Sharing out the kinetic energy in H₅⁴⁺ as a piece of the face-centred cubic lattice

Nuclei 1–5, each of charge 1, are fixed at (0,0,1), (1,0,0), (1,1,1), (2,1,2) and (3,2,2), in units of 0.8/√2. An electron in ℝ³, at distances r₁, …, r₅ from them, has H = −½Δ − 1/r₁ − … − 1/r₅ in atomic units. How well do fragments of fewer than 5 nuclei bound its ground energy E from below?

Bounds are rounded outwards (lower ones down, upper ones up). Gaps, and the percentages of them closed, come from the printed bounds.

The point group is C₁, and no two sites are equivalent. The distances are
site | to 1 | to 2 | to 3 | to 4 | to 5
1 | 0 | 0.8 | 0.8 | 1.39 | 2.12
2 | 0.8 | 0 | 0.8 | 1.39 | 1.96
3 | 0.8 | 0.8 | 0 | 0.8 | 1.39
4 | 1.39 | 1.39 | 0.8 | 0 | 0.8
5 | 2.12 | 1.96 | 1.39 | 0.8 | 0

If H is an average of Hamiltonians with charges on fewer sites, E is at least the average of their ground energies, since H's ground state is a trial state for each of these fragments. Single atoms do best with charge 5 each and the weights 1/5, 1/5, 1/5, 1/5 and 1/5, which gives E ≥ −12.5. For more sites, a search with linear programs picks weights, and charges in steps of 0.5. Beyond pairs it skips some sets of sites, favouring the most spread out. Pairs are certified in spheroidal coordinates, larger fragments by Birman–Schwinger.

With nearest-neighbour pairs:
−½Δ − 2.5/r₁ − 2.5/r₂ (sites 0.8 apart) ≥ −6.892, weight 1/5
−½Δ − 2.5/r₁ − 2.5/r₃ (sites 0.8 apart) ≥ −6.892, weight 1/5
−½Δ − 2.5/r₂ − 2.5/r₃ (sites 0.8 apart) ≥ −6.892, weight 1/5
−½Δ − 2.5/r₄ − 2.5/r₅ (sites 0.8 apart) ≥ −6.892, weight 2/5
The charges add up: (1/5)(2.5) + (1/5)(2.5) = 1 on {1}; (1/5)(2.5) + (1/5)(2.5) = 1 on {2}; (1/5)(2.5) + (1/5)(2.5) = 1 on {3}; (2/5)(2.5) = 1 on {4}; (2/5)(2.5) = 1 on {5}. So E ≥ −(1/5)(6.892) − (1/5)(6.892) − (1/5)(6.892) − (2/5)(6.892) ≥ −6.892.

With all pairs:
−½Δ − 2/r₁ − 2.5/r₃ (sites 0.8 apart) ≥ −5.925, weight 10/49
−½Δ − 2.5/r₁ − 2.5/r₅ (sites 2.12 apart) ≥ −4.431, weight 58/245
−½Δ − 2.5/r₂ − 2.5/r₄ (sites 1.39 apart) ≥ −5.317, weight 92/245
−½Δ − 3/r₂ − 3/r₄ ≥ −7.043, weight 1/49
−½Δ − 3/r₃ − 2.5/r₅ (sites 1.39 apart) ≥ −6.421, weight 8/49
The charges add up: (10/49)(2) + (58/245)(2.5) = 1 on {1}; (92/245)(2.5) + (1/49)(3) = 1 on {2}; (10/49)(2.5) + (8/49)(3) = 1 on {3}; (92/245)(2.5) + (1/49)(3) = 1 on {4}; (58/245)(2.5) + (8/49)(2.5) = 1 on {5}. So E ≥ −(10/49)(5.925) − (58/245)(4.431) − (92/245)(5.317) − (1/49)(7.043) − (8/49)(6.421) ≥ −5.447.

With triples:
−½Δ − 1.5/r₁ − 1.5/r₂ − 2/r₄ (sites 0.8, 1.39, 1.39 apart) ≥ −4.792, weight 1/3
−½Δ − 1.5/r₁ − 1.5/r₃ − 2/r₄ (sites 0.8, 1.39, 0.8 apart) ≥ −5.464, weight 1/6
−½Δ − 1.5/r₁ − 1.5/r₃ − 2/r₅ (sites 0.8, 2.12, 1.39 apart) ≥ −4.402, weight 1/6
−½Δ − 1.5/r₂ − 1.5/r₃ − 2/r₅ (sites 0.8, 1.96, 1.39 apart) ≥ −4.464, weight 1/3
The charges add up: (1/3)(1.5) + (1/6)(1.5) + (1/6)(1.5) = 1 on {1}; (1/3)(1.5) + (1/3)(1.5) = 1 on {2}; (1/6)(1.5) + (1/6)(1.5) + (1/3)(1.5) = 1 on {3}; (1/3)(2) + (1/6)(2) = 1 on {4}; (1/6)(2) + (1/3)(2) = 1 on {5}. So E ≥ −(1/3)(4.792) − (1/6)(5.464) − (1/6)(4.402) − (1/3)(4.464) ≥ −4.730.

With quadruples:
−½Δ − 1/r₁ − 1/r₂ − 1.5/r₃ − 2/r₅ (sites 0.8, 0.8, 2.12, 0.8, 1.96, 1.39 apart) ≥ −4.925, weight 1/4
−½Δ − 1.5/r₁ − 1.5/r₂ − 2/r₄ − 0.5/r₅ (sites 0.8, 1.39, 2.12, 1.39, 1.96, 0.8 apart) ≥ −5.160, weight 1/4
−½Δ − 1.5/r₁ − 1.5/r₃ − 1/r₄ − 1/r₅ (sites 0.8, 1.39, 2.12, 0.8, 1.39, 0.8 apart) ≥ −4.798, weight 1/4
−½Δ − 1.5/r₂ − 1/r₃ − 1/r₄ − 0.5/r₅ (sites 0.8, 1.39, 1.96, 0.8, 1.39, 0.8 apart) ≥ −3.596, weight 1/4
The charges add up: (1/4)(1) + (1/4)(1.5) + (1/4)(1.5) = 1 on {1}; (1/4)(1) + (1/4)(1.5) + (1/4)(1.5) = 1 on {2}; (1/4)(1.5) + (1/4)(1.5) + (1/4)(1) = 1 on {3}; (1/4)(2) + (1/4)(1) + (1/4)(1) = 1 on {4}; (1/4)(2) + (1/4)(0.5) + (1/4)(1) + (1/4)(0.5) = 1 on {5}. So E ≥ −(1/4)(4.925) − (1/4)(5.160) − (1/4)(4.798) − (1/4)(3.596) ≥ −4.620.

All 5 nuclei together, with 8 Sturmian shells each, give −4.4549 ≤ E ≤ −4.4462 in 1.1 s. Gaps are measured from −4.4462.
fragments | site sets tried | lower | gap/(−E) | previous gap closed | added time
atoms | 5 | −12.5 | 181% | – | –
nearest-neighbour pairs | 5 | −6.892 | 55% | 70% | 70 ms
all pairs | 10 | −5.447 | 23% | 59% | 0.1 s
triples | 7 | −4.730 | 6.4% | 72% | 12 s
quadruples | 4 | −4.620 | 3.9% | 39% | 24 s

By weight, the chosen pairs are 1.44 apart, against 1.23 over all 10 pairs. Searching again without one pair takes −5.447 to −5.551 for {3,5}, −5.477 for {1,5}, −5.477 for {2,4} and −5.447 for {1,3}. The pair bound lets each fragment choose its own state, with these uncertified moments:
state | ⟨−½Δ⟩ | ⟨1/r⟩ at 1 | ⟨1/r⟩ at 2 | ⟨1/r⟩ at 3 | ⟨1/r⟩ at 4 | ⟨1/r⟩ at 5
{1,3}, charges 2, 2.5 | 3.45 | 1.76 | – | 2.34 | – | –
{1,5}, charges 2.5, 2.5 | 2.79 | 1.44 | – | – | – | 1.44
{2,4}, charges 2.5, 2.5 | 2.82 | – | 1.63 | – | 1.63 | –
{2,4}, charges 3, 3 | 3.93 | – | 1.83 | – | 1.83 | –
{3,5}, charges 3, 2.5 | 4.12 | – | – | 2.74 | – | 0.934
all 5 | 1.6 | 1.22 | 1.24 | 1.62 | 1.24 | 0.775
On average they pay 3.18 of kinetic energy for 8.63 of attraction, where the real state pays 1.6 for 6.0.

The nuclei repel by at least 9.397, so the −6.892 from nearest-neighbour pairs, unlike the atoms' bound, puts this geometry above −0.5, the energy of hydrogen and 4 distant bare nuclei.